²²Ne in the d5/2–s1/2–d3/2 shell model with a Gaussian force, spin 2

²²Ne is modelled as two protons and four neutrons outside an inert ¹⁶O core, in the finite basis of the orbits 0d5/2, 1s1/2 and 0d3/2 at ε = 0, 0.9 and 5.1 MeV. They interact only through the force v exp(−r₁₂²/(0.8 b)²), for oscillator orbitals of length b, with v = −40, −40, 8 and 8 MeV in triplet-even, singlet-even, triplet-odd and singlet-odd states. Bound E, the lowest of the 777 levels with spin I = 2.

Bounds are rounded outwards (lower ones down, upper ones up). Gaps come from the printed numbers, and each set of other percentages is rounded to sum to 100%, counting any unlisted rest.

Diagonal elements of the interaction V, in MeV:
d5/2–d5/2, J = 0…5: −2.22, −1.17, −0.57, −0.91, −0.28, −1.87
d5/2–s1/2, J = 2, 3: −0.59, −1.74 (T = 0) and −0.97, 0.17 (T = 1)
d5/2–d3/2, J = 1…4: −2.88, −1.48, −0.77, −1.87 (T = 0) and 0.29, −0.18, 0.12, −1.47 (T = 1)
s1/2–s1/2, J = 0, 1: −2.06, −2.06
s1/2–d3/2, J = 1, 2: −1.74, −0.97 (T = 0) and 0.17, −0.59 (T = 1)
d3/2–d3/2, J = 0…3: −1.38, −1.04, −0.32, −1.54
Between J = 0 pairs in d5/2, s1/2, d3/2, V ≈ [−2.22, −0.76, −2.05; −0.76, −2.06, −0.62; −2.05, −0.62, −1.38].

Average over all determinants of protons (d5/2)², neutrons (d5/2)⁴. Pair counts times means of the unrounded V, isospin 0 then 1, are (14/3)·(−1.448) + (31/3)·(−0.504) for d5/2–d5/2. With Σε = 0, this centroid, taken without regard to spin, is −11.97.

H is the sum over 15 pairs of V + (ε₁ + ε₂)/5, whose lowest eigenvalues, with their (J, T), are at least −3.738 (0, 1), −3.643 (1, 0), −2.340 (3, 0) and −2.036 (2, 1). So E ≥ 15·(−3.738) ≥ −56.07. By Yang's bound one pair state holds at most 6·20/(2·24) = 5/2 pairs, so filling the multiplets gives E ≥ (15/2)·(−3.738) + (15/2)·(−3.643) ≥ −55.36.

Minimizing ⟨H⟩ over two-body density matrices that obey necessary conditions gives a lower bound. Coupled to good angular momentum, the matrix has 63 entries, with ⟨I²⟩ = 6 (which fixes the spin only on average) and ⟨T²⟩ ≥ 2. D, Q and G require ⟨O†O⟩ ≥ 0 for O = aa, a†a† and a†a, and T1 and T2 require ⟨O†O + OO†⟩ ≥ 0 for a†a†a† and a†a†a, in blocks labelled by the rank and isospin of O. Where a row's optimum clearly violates a block not yet imposed, one is named. The last row gives up isospin averaging, to fix exactly Z = 2 valence protons.
conditions | blocks, largest size | E ≥ | gap | violated eigenvalue | time
D | 10, 5 | −45.03 | 347% | G(1, 0): −1.6 | 30 ms
DQ | 20, 5 | −45.03 | 347% | G(1, 0): −1.6 | 40 ms
DG | 22, 8 | −24.16 | 65% | T2(3/2, 1/2): −0.14 | 70 ms
DQG | 32, 8 | −24.16 | 65% | T2(3/2, 1/2): −0.14 | 80 ms
+T1 | 45, 22 | −24.16 | 65% | T2(3/2, 1/2): −0.14 | 0.2 s
+T2 | 60, 66 | −21.99 | 35% | – | 0.8 s
+sharp Z | 64, 130 | −20.57 | 16% | – | 14 s
From above, diagonalization (3,456 states, 0.2 s) gives −19.37. So −20.57 ≤ E ≤ −19.37 MeV, with the lower bound from the +sharp Z row, whose own certificate isn't printed. Gaps to that upper bound are shares of 7.40 MeV, the trial state's gain below the centroid.

In the trial state, the DQG certificate's squares make up its gap of 4.79 MeV (G 71%, D 29%). Of its 12 G blocks, these matter most. Listed, from unrounded values, are the lowest eigenvalue at the DQ optimum, the MeV lost if the block is dropped, its squares' value in the trial state, and the main transitions in its leading square.
block | eigenvalue | loss | value | transitions
(1, 0) | −1.62 | 4.3 | 0.31 | 57% d3/2→d5/2, 17% d3/2→d3/2, 13% s1/2→s1/2
(3, 0) | −0.83 | 1.8 | 1.01 | 48% d3/2→d5/2, 16% s1/2→d5/2, 15% d5/2→s1/2
(2, 0) | −0.83 | 1.1 | 0.65 | 53% d3/2→s1/2, 27% d3/2→d5/2, 10% s1/2→d3/2
(1, 1) | −0.52 | 0.81 | 1.05 | 52% d3/2→d5/2, 17% d5/2→d5/2, 14% s1/2→s1/2
(2, 1) | −0.11 | 0.13 | 0.36 | 49% d3/2→s1/2, 15% s1/2→d5/2, 14% d3/2→d3/2

The orbits' occupations (uncertified), and the number of pairs in the fullest J = 0 isotriplet:
optimum | d5/2 | s1/2 | d3/2 | pairs
DQ | 3.67 | 1.62 | 0.71 | 10.00
DQG | 3.97 | 1.41 | 0.62 | 1.91
+T1 | 3.97 | 1.41 | 0.62 | 1.91
+T2 | 4.30 | 1.20 | 0.50 | 1.68
diagonalization | 4.52 | 1.11 | 0.37 | 1.41

The lowest level of each of these spins, with the same H, has these two lower bounds and upper bound:
I | DQG | +T2, proton number fixed exactly | E ≤
0 | −24.44 | −20.96 | −20.50
2 | −24.16 | −20.57 | −19.37
4 | −23.33 | −19.54 | −18.05
6 | −21.76 | −17.75 | −16.25
8 | −19.15 | −14.73 | −13.73
10 | −15.04 | −9.99 | −9.98
These figures can't order I = 2 against I = 0. Above the I = 0 level, I = 4 lies at 0.96 to 2.91, I = 6 lies at 2.75 to 4.71 and I = 8 lies at 5.77 to 7.23 MeV, and I = 10 lies above it too. A mixture of the I = 0 and 8 trial states has the same ⟨I²⟩ as I = 2 and an energy of at most −19.93, so no further positivity condition could lift that spin's bound above that energy.